Stability against breakup of charges (−2, +3, +3, −2, −2) of masses (3, 1.5, 1.5, 1, 1)

Five point charges move in continuous three-dimensional space, with H = Σ pᵢ²/2mᵢ + Σᵢ<ⱼ qᵢqⱼ/rᵢⱼ and ħ = 1. Particles 1 to 5 have charges −2, +3, +3, −2, −2 and masses 3, 1.5, 1.5, 1, 1. E is the bottom of the spectrum, at zero total momentum, with identical particles symmetric in space. Labels such as 12 name groups of particles. Is there a bound state, and by how much?

All bounds are rounded outwards (lower ones down, upper ones up). Percentages come from the printed numbers and, except the first trial function's, are rounded down.

By the HVZ theorem the continuum starts at the lowest breakup into two fragments. A trial energy proves binding only against lower bounds on those. A fragment with no attraction counts as 0, and a pair with attraction −g/r and ν = 1/mᵢ + 1/mⱼ has −g²/(2ν). Triples are bounded below by a verified local energy (Barta) or by their pairs, and quadruples by a splitting into triples. Upper bounds come from Gaussians or from their own breakups. Rounded outwards:
12, 13: g = 6, ν = 1, energy −18
24, 25, 34, 35: g = 6, ν = 5/3, energy −10.8
123: [−18.025, −18.000], not shown to be below its pair 12
124, 125, 134, 135: [−20.104, −20.056], at least 11% below its pair 12
234, 235: [−10.818, −10.800], not shown to be below its pair 24
245, 345: [−14.051, −14.016], at least 29% below its pair 24
1234, 1235: [−32.142, −28.800]
1245, 1345: [−20.951, −20.056]
2345: [−23.561, −21.600]

The breakups, up to symmetry, are:
fragments | their charges | energy
245 + 13 | −1, +1 | [−32.051, −32.016]
124 + 35 | −1, +1 | [−30.904, −30.856]
1234 + 5 | +2, −2 | [−32.142, −28.800]
2345 + 1 | +2, −2 | [−23.561, −21.600]
1245 + 3 | −3, +3 | [−20.951, −20.056]
123 + 45 | +4, −4 | [−18.025, −18.000]
234 + 15 | +4, −4 | [−10.818, −10.800]
145 + 23 | −6, +6 | 0
The threshold is in [−32.142, −32.016]. If the lowest breakup has oppositely charged fragments, their 1/r tail binds them. Here every breakup is of that type. So the system is bound whatever a trial function gives.

A first trial function is exp(−Σ aᵢⱼrᵢⱼ²), with a₁₂ = a₁₃ = 3.4, a₂₄ = a₂₅ = a₃₄ = a₃₅ = 1.3 and the rest zero. Its kinetic energy is (3/2)Σaν ≈ (3/2)(2 × 3.4 × 1 + 4 × 1.3 × 5/3) ≈ 23.2. Each ⟨1/r⟩ is √(8/(πΩ)), where Ω is the pair's resistance in a network of conductances aᵢⱼ: Ω₁₂ = Ω₁₃ = 0.2304, Ω₁₄ = Ω₁₅ = 0.5317, Ω₂₃ = 0.3333, Ω₂₄ = Ω₂₅ = Ω₃₄ = Ω₃₅ = 0.4679, Ω₄₅ = 0.7692. The potential energy is −12 × 3.325 + 8 × 2.188 + 9 × 2.764 − 24 × 2.333 + 4 × 1.819 ≈ −46.2. The total, about −23.0, is 28% short of −32.142.

Sums of such Gaussians, symmetrized and with every aᵢⱼ locally optimized as a random search adds terms, under a growing cap on their widths, give in ball arithmetic the upper bounds U. Margins are relative, and rounded down.
Gaussians | U | margin below −32.142 | below −32.016 (no proof) | seconds
1 | −28.7 | −10.8% | −10.4% | 0.03
4 | −33.1 | 2.98% | 3.38% | 0.1
12 | −34.5 | 7.33% | 7.75% | 0.8
35 | −34.981 | 8.83% | 9.26% | 2.1
100 | −35.064 | 9.09% | 9.52% | 6.4
300 | −35.077 | 9.13% | 9.56% | 37

U first passes −32.142 with four Gaussians. The system is bound, by at least 2.93. A separate splitting of H into triples gives E ≥ −46.34, so the binding energy is at most 14.4.

In the last trial state (⟨1/r⟩ is rounded so as to raise the energy, and ⟨r⟩ is uncertified):
pairs | qᵢqⱼ | ⟨1/r⟩ | ⟨r⟩ | ⟨r⟩ of the pair alone
12, 13 | −6 | 4.1235 | 0.407 | 0.250
14, 15 | +4 | 2.1825 | 0.605 | –
23 | +9 | 2.1239 | 0.591 | –
24, 25, 34, 35 | −6 | 2.6887 | 0.557 | 0.417
45 | +4 | 1.8213 | 0.710 | –